Making a bootstrap see the offset charge of a Cooper-pair box with Josephson energy −cos φ + 2 cos 4φ

An island has H = 4(n − g)² + V in units of e²/2C, with V = −cos φ + 2 cos 4φ and offset charge g = 0.4. The phase has period 2π, and n = −i d/dφ counts Cooper pairs, with no cut-off. Bound the ground energy E₀.

Bounds, including those on the charging energy, ε and the shift, are rounded outwards (lower ones down, upper ones up). Gaps and percentages come from the printed numbers.

The charging energy is 4n² − 3.2n + 0.64. With u = exp(iφ), n − g has the same commutators as n, so squares alone can't prove more than the ground energy at g = 0. But charges are integers, which makes P = n(n − 1) nonnegative.

Subtracting
  2n(n − 1)
leaves the charging energy 2n² − 1.2n + 0.64, which is at least 0.46 for all real n. Its offset can only raise the energy, so E₀ ≥ 0.46 + min ε, where ε is the local energy of any exp F under 2n² + V. Take
  F = 0.2 cos φ − 0.06 cos 4φ
  ∂F = −0.2 sin φ + 0.24 sin 4φ
  ε = −0.0976 − 0.6 cos φ + 0.04 cos 2φ + 0.096 cos 3φ + 0.08 cos 4φ − 0.096 cos 5φ + 0.0576 cos 8φ
A sum of squares proves ε ≥ −0.64, so E₀ ≥ −0.18. On the charge states −1, 0, 1, 2,
  H = [7.84, −0.5, 0, 0; −0.5, 0.64, −0.5, 0; 0, −0.5, 1.44, −0.5; 0, 0, −0.5, 10.24],
and the vector (0.07, 1, 0.48, 0.02) gives E₀ ≤ 0.368.

Level L imposes ⟨O†O⟩ ≥ 0 on products of up to L of V's exponentials, or up to L − 1 and one charge, and ⟨O†PO⟩ ≥ 0 on products of up to L − 1. The duals are checked exactly. The gap is the distance to the best upper bound, relative to the shift E₀(g) − E₀(0) ≈ 0.488.

L | free moments | lower bound without P | with P | gap | seconds
1 | 10 | −0.46 | −0.25 | 1.2 | 0.01
2 | 32 | −0.1538 | 0.3289 | 0.012 | 0.04
3 | 56 | −0.153223 | 0.334870 | 4.2×10⁻⁵ | 0.2
4 | 80 | −0.15322195 | 0.33489058 | 6.1×10⁻⁸ | 0.6

A trial state with |n| ≤ 30 gives E₀ ≤ 0.33489061. At g = 0, the last bound without P and a similar trial state put E₀(0) in [−0.15322195, −0.15322194], so the shift lies in [0.48811252, 0.48811256]. At level 2 the heaviest term with P is about 2.8 O†PO, with O ≈ 1 − 0.1u − 0.1u⁻¹, rounded to tenths and without any smaller terms.

kept at level 2 (selected cases) | lower bound | part of the full gain
no P | −0.1538 | 0%
only ⟨P⟩ ≥ 0 | 0.1833 | 69.8%
everything | 0.3289 | 100%

The last optimum without P has ⟨n⟩ = g and ⟨n(n − 1)⟩ = −0.20, which no integer charge allows.

As the offset varies:

g | E₀, from level 2 and a trial state
0.1 | [−0.1193, −0.1179]
0.2 | [−0.0166, −0.0144]
0.3 | [0.1441, 0.1476]
0.5 | [0.423, 0.438]